Three charged spinless bosons on a sphere around a monopole

Three charged spinless bosons move on a continuous sphere of radius R = 1 bohr, pierced evenly by three flux quanta (all Landau levels, no Zeeman term). In units of R and ħ²/mR², and with kinetic momenta π, H = Σ½πᵢ² + ΣV over three pairs, with V = 1/r along the chord r. E is the lowest level with L = 5/2.

Bounds are rounded outwards (lower ones down, upper ones up). Gaps come from the printed numbers.

Shells l = 3/2, 5/2, 7/2, 9/2, … have energies 0.75, 3.25, 6.75, 11.25, … This symmetry first occurs in the configuration (3/2)³, and has 1, 2, 2, 2, 1, 4, 1, … multiplets at kinetic energies 2.25, 4.75, 7.25, 8.25, 9.75, 10.75, 12.75, … So r ≤ 2 gives E ≥ 2.25 + 3 × 0.5 = 3.75.

In Legendre polynomials 1/r = ΣPₖ and r = 4/3 − (4/5)P₁ − (4/21)P₂ − (4/45)P₃ − … By exchange symmetry and angular momentum J, that state and the first of some other symmetries have these numbers of pairs.
pair | J | ⟨1/r⟩ = ⟨P₀⟩ + ⟨P₁⟩ + … | ⟨r⟩ | L = 5/2 | L = 3/2 | L = 9/2
(3/2)², symmetric | 1 | 1 − 11/25 + 1/25 + 3/175 = 108/175 | 176/105 | 8/5 | 21/10 | 0
(3/2)², symmetric | 3 | 1 + 9/25 + 1/25 + 1/1225 = 1716/1225 | 2288/2205 | 7/5 | 9/10 | 3
For L = 5/2, first order is 2.25 + 1 × (0.9874 + 1.9611), so E ≤ 5.199. Bazley's V ≥ Π(ΠV⁻¹Π)⁻¹Π, with Π projecting on this configuration, puts 1/⟨r⟩ for ⟨1/r⟩, giving 2.25 + 1 × (0.9545 + 1.3492) ≈ 4.554. The untouched levels start at 4.75, so E ≥ 4.553.

Projecting V + c on all products under a kinetic cut leaves the others above cut − 3c. For example 1/(V + 13.9) ≈ 0.0674 − 0.00382P₁ − 0.00333P₂ − 0.00296P₃ − … Against Rayleigh–Ritz there, relative to the Coulomb shift 2.69:
cut | multiplets | c | lower | upper | gap | time
8.25 | 5 | 1.1 | 4.821 | 5.003 | 6.8% | 10 ms
13.25 | 13 | 2.7 | 4.866 | 4.967 | 3.8% | 30 ms
20.75 | 32 | 5.2 | 4.892 | 4.952 | 2.2% | 70 ms
30.25 | 65 | 8.4 | 4.905 | 4.947 | 1.6% | 0.20 s
46.75 | 136 | 13.9 | 4.914 | 4.944 | 1.1% | 1.3 s
At the last cut c = 0 would give 4.881. Altogether 4.914 ≤ E ≤ 4.944. In the trial state's main configurations, the projected (and trial) state has weight 0.952 (0.946) in (3/2)³, 0.034 (0.037) in (3/2)²(5/2), 0.010 (0.011) in (3/2)(5/2)², 0.002 (0.002) in (3/2)²(7/2) and 0.002 (0.002) in (3/2)(5/2)(7/2), and its pairs average P₁ ≈ −0.154 (−0.157), P₂ ≈ 0.018 (0.016) and P₃ ≈ −0.017 (−0.019).

The same method encloses those other symmetries' lowest levels.
symmetry | first in | first order | lowest level | against E
L = 3/2 | (3/2)³ | 2.25 + 1 × (1.2960 + 1.2607) ≈ 4.807 | [4.595, 4.614] | 0.300 to 0.349 below
L = 9/2 | (3/2)³ | 2.25 + 1 × (4.2024) ≈ 6.452 | [5.662, 5.717] | 0.718 to 0.803 above